Closed-walk bounds for the Γ-matrix Kitaev model on a modulated square lattice, K = (1, 2, 3)

Spins 3/2, each with five anticommuting Hermitian matrices Γ that square to 1, sit on an infinite square lattice with a periodic pattern of couplings. Its 2D cell has two sites (A, B), and A(1,0) is A shifted by (1,0) cells. Each cell's four bonds form three symmetry classes:
class 1, K₁ = 1: A–A(1,0) (making chains)
class 2, K₂ = 2: B–B(1,0) (making chains)
class 3, K₃ = 3: A–B, A–B(0,1) (making chains)
A site uses a different Γ for each of its bonds in H = Σ K ΓᵢΓⱼ. Bound the ground-state energy per site, e, without assuming a flux sector.

Bounds are rounded outwards (lower ones down, upper ones up). Gaps come from the printed bounds.

Kitaev's mapping turns H into free Majorana fermions with conserved bond signs uᵢⱼ = −uⱼᵢ = ±1. For the best signs, e = −⟨|ε|⟩/2, averaged over the eigenvalues ε of Mᵢⱼ = iKuᵢⱼ. Row sums show |ε| ≤ 10. The moments μₙ = ⟨εⁿ⟩ count closed walks, and odd loops cancel against their reverses. Let w₁, w₂, w₃, w₄ be the mean product of iu around these loops, from −1 (π flux) to 1:
w₁: A–B–B(1,0)–A(1,0), two squares a cell
w₂: A–B–B(1,0)–A(1,0)–B(1,1)–B(0,1), one hexagon a cell
w₃: A–A(1,0)–B(1,1)–A(1,1)–A(0,1)–B(0,1), one hexagon a cell
w₄: A–B–B(1,0)–B(2,0)–A(2,0)–A(1,0), two hexagons a cell
With ΣK² = 20 at A and 26 at B,
  μ₂ = 23
  μ₄ = 897 + 144w₁
  μ₆ = 41042 + 14904w₁ + 1944w₂ + 486w₃ + 432w₄
  μ₈ = 2037145 + 1176480w₁ + 261792w₂ + 63504w₃ + 68544w₄ + 82152v
where −1 ≤ v ≤ 1 averages the 18 further loops a cell that 8 steps can trace.

Cauchy–Schwarz gives e ≥ −√μ₂/2 ≥ −2.3980. An even polynomial that touches t = |ε| from above at 3 and 6 uses more:
  32076 + 6075t² − 108t⁴ + t⁶ − 26244t = (t − 3)²(t − 6)²(99 + 18t + t²) ≥ 0.
Averaging gives 26244⟨|ε|⟩ ≤ 115967 − 648w₁ + 1944w₂ + 486w₃ + 432w₄, which is at most 119477, at w₁ = −1, w₂ = 1, w₃ = 1 and w₄ = 1. So e ≥ −119477/52488 > −2.2763.

For a trial sector, take u = 1 along each bond as listed, but −1 on A–A(1,0) and A–B, repeated in every cell. Then w₁ = −1, w₂ = 1, w₃ = 1 and w₄ = 1, and this sector has μ₄ = 753 and μ₆ = 29000. Hölder's inequality gives e ≤ −√(μ₂³/μ₄)/2 ≤ −2.0098, and polynomials under |ε| of degree 8, 12 and 60 give −2.1609, −2.2049 and −2.2365. An uncertified band sum is −2.2370.

Any even polynomial above |ε| on [0, 10] bounds e from below once every loop is given its worst flux. A linear program picks one of each degree, and Sturm's theorem checks it. The last two columns describe the uncertified optimum, and like the gap they use the loop relations.
degree | loop types | e ≥ | with loop relations | relative gap to −2.2365 | touches at t | w₁, w₂, w₃, w₄
2 | 0 | −2.3980 | −2.3980 | 7.2% | 4.8 | –
4 | 1 | −2.3416 | −2.3416 | 4.7% | 4.5, 10.0 | −1
6 | 4 | −2.2709 | −2.2709 | 1.5% | 3.3, 6.4 | −1, 1, 1, 1
8 | 12 | −2.2709 | −2.2635 | 1.2% | 3.1, 6.2, 10.0 | −1, 1, 1, 1
10 | 41 | −2.2707 | −2.2485 | 0.54% | 2.4, 5.2, 7.1 | −1, 1, 1, 1
12 | 164 | −2.2707 | −2.2468 | 0.46% | 2.3, 5.1, 7.0, 10.0 | −1, 1, 1, 1
The 14690 loop relations at degree 12 are among the linear inequalities that follow when two loops' signs fix that of a third.

The best lower bound is the table's entry for degree 12 with loop relations, from a separate polynomial that isn't printed. So −2.2468 ≤ e ≤ −2.2365. At degree 12 with the loop relations, w₁ ≥ −0.84 would force e ≥ −2.2357, so over 92% of those squares have π flux; and w₂ ≤ 0.8 would force e ≥ −2.2361, so over 90% of those hexagons have zero flux; and w₃ ≤ 0.76 would force e ≥ −2.2361, so over 88% of those hexagons have zero flux. Only w₁, w₂ and w₃ were tested in this way.